Bounds on the charge gap of decapentaene in the Pariser–Parr–Pople model

The molecule is C₁₀H₁₂, with the SMILES C=CC=CC=CC=CC=C. Its 10 carbons, numbered in that order, have one π orbital each, and the nine bonds are 1–2–…–10. The Hamiltonian is H = −t Σ hᵢⱼ + U Σ nᵢ↑nᵢ↓ + Σ Vᵢⱼ(nᵢ − 1)(nⱼ − 1), where hᵢⱼ = Σσ (c†ᵢσ cⱼσ + h.c.) hops along a bond. Here t = 2.4 eV and U = 11.26 eV. The geometry is idealized as flat, with bonds of 1.4 Å and 120° angles; 1–2–3–4, 2–3–4–5, 3–4–5–6, 4–5–6–7, 5–6–7–8, 6–7–8–9 and 7–8–9–10 are trans. The last sum has each pair of atoms once. At r Å apart, Vᵢⱼ is Ohno's form U/√(1 + (Ur/14.4)²) rounded to 0.01 eV, which at the shortest distances gives 7.59 eV at 1.40 Å, 5.25 eV at 2.425 Å and 3.67 eV at 3.704 Å.

E(N) is the lowest energy of this finite lattice model with N π electrons and any spin. We bound Δ = E(11) + E(9) − 2E(10), the model's ionization energy less its electron affinity.

Bounds are rounded outwards (lower ones down, upper ones up). Differences and percentages come from the printed numbers.

The Hückel levels are ±4.606, ±4.038, ±3.143, ±1.994 and ±0.683 eV, so 10 free electrons close a shell below a gap of 1.366 eV. Atom by atom, the frontier orbitals are (0.42, 0.12, −0.39, −0.23, 0.32, 0.32, −0.23, −0.39, 0.12, 0.42) at −0.683 eV and (0.42, −0.12, −0.39, 0.23, 0.32, −0.32, −0.23, 0.39, 0.12, −0.42) at 0.683 eV. The interaction alone is least for occupations such as 1111111110, 1111111111 and 2111111111, with 9, 10 and 11 electrons. The graph is bipartite, so particle–hole symmetry gives E(11) = E(9) + 11.26 eV.

energy | N = 9 | N = 10 | N = 11 | second difference
free electrons | −28.245 | −28.928 | −28.245 | 1.366
least interaction energy | 0 | 0 | 11.26 | 11.26
best determinant found (upper bounds) | −21.310 | −18.668 | −10.050 | 5.976
Lanczos vector (upper bounds) | −22.434 | −20.207 | −11.174 | 6.806

The Lanczos vectors have spins 1/2, 0 and 1/2. To prove Δ > 0, lower bounds on E(9) and E(11) must add up to more than 2×(−20.207) = −40.414 eV. For each N we minimize ⟨H⟩ over moments for which ⟨A†B⟩ is a positive semidefinite matrix and ⟨A†(Σnᵢ − N)⟩ = 0, averaging over the symmetry (1↔10, 2↔9, 3↔8, 4↔7, 5↔6), and verify the dual solution in interval arithmetic. For N = 9 and 11 every multiplet has a member with total Sᶻ = ½, so that is fixed too. Rung 0 draws A and B from 1, cᵢσ, nᵢ, nᵢ↑nᵢ↓, cᵢ↑cᵢ↓ and the spins Sᵢ, and each later rung adds a family, all together with adjoints, spin-rotated images and i ↔ j.

rung | added | most moments | seconds | E(9) ≥ | E(10) ≥ | E(11) ≥ | Δ ≥ | Δ ≤
0 | – | 325 | 0.3 | −30.191 | −28.929 | −18.931 | −8.708 | 24.250
1 | nᵢ↓cᵢ↑ on the 10 atoms | 465 | 0.5 | −26.101 | −23.364 | −14.841 | −0.528 | 13.120
2 | c†ᵢσ cⱼσ′ and cᵢσ cⱼσ′ on the 9 bonds | 1129 | 5.0 | −23.651 | −21.039 | −12.391 | 4.372 | 8.470
3 | Sᶻᵢcⱼ↑ + S⁻ᵢcⱼ↓ on the 9 bonds | 1537 | 7.3 | −23.520 | −20.903 | −12.260 | 4.634 | 8.198
4 | nᵢcⱼ↑ on the 9 bonds | 2185 | 18 | −23.176 | −20.607 | −11.916 | 5.322 | 7.606
5 | c†ⱼ↓cᵢ↑cᵢ↓ on the 9 bonds | 3049 | 38 | −23.066 | −20.559 | −11.806 | 5.542 | 7.510
6 | Sᶻᵢcₖ↑ + S⁻ᵢcₖ↓ on the 8 pairs i, k two bonds apart | 4022 | 78 | −22.973 | −20.480 | −11.713 | 5.728 | 7.352

Rung 2 is the first to prove Δ > 0. By the last, 10 electrons are favoured over both 9 and 11 for every chemical potential between −20.207 + 22.973 = 2.766 and −11.713 + 20.207 = 8.494 eV. From rung 2 on, the interaction provably widens the free gap of 1.366 eV. The last brackets on the three energies are 0.539, 0.273 and 0.539 eV wide, which makes that on Δ 1.624 eV wide, or 24% of the trial states' |Δ|.

Rung 4 gives these bounds when it is told less about the sector.

rung 4 with | E(9) ≥ | E(10) ≥ | E(11) ≥ | Δ ≥ | Δ ≤
no condition on Sᶻ | −23.369 | −20.607 | −12.109 | 4.936 | 7.606
only ⟨Σnᵢ⟩ = N | −23.369 | −20.607 | −12.109 | 4.936 | 7.606

These are some of the last rung's uncertified moments, with the symmetry-averaged trial states' in brackets.

moment | N = 9 | N = 10 | N = 11
⟨n₁⟩ | 0.814 (0.813) | 1.000 (1.000) | 1.187 (1.187)
⟨n₂⟩ | 0.982 (1.004) | 1.000 (1.000) | 1.018 (0.997)
⟨n₃⟩ | 0.861 (0.844) | 1.000 (1.000) | 1.139 (1.156)
⟨n₄⟩ | 0.937 (0.950) | 1.000 (1.000) | 1.063 (1.050)
⟨n₅⟩ | 0.907 (0.889) | 1.000 (1.000) | 1.093 (1.111)
Σ⟨nᵢ↑nᵢ↓⟩ | 1.381 (1.529) | 1.692 (1.735) | 2.381 (2.529)

For the plain Hubbard model on the same graph, in units of t, rung 4 gives:

model | E(9) | E(10) | E(11) | Δ ≥ | trial Δ | Δ ≤
Hubbard, U = 1t | [−10.013, −9.950] | [−9.826, −9.766] | [−9.013, −8.950] | 0.506 | 0.632 | 0.752
Hubbard, U = 2t | [−8.673, −8.487] | [−8.070, −7.908] | [−6.673, −6.487] | 0.470 | 0.842 | 1.166
Hubbard, U = 4t | [−6.890, −6.472] | [−5.660, −5.380] | [−2.890, −2.472] | 0.980 | 1.816 | 2.376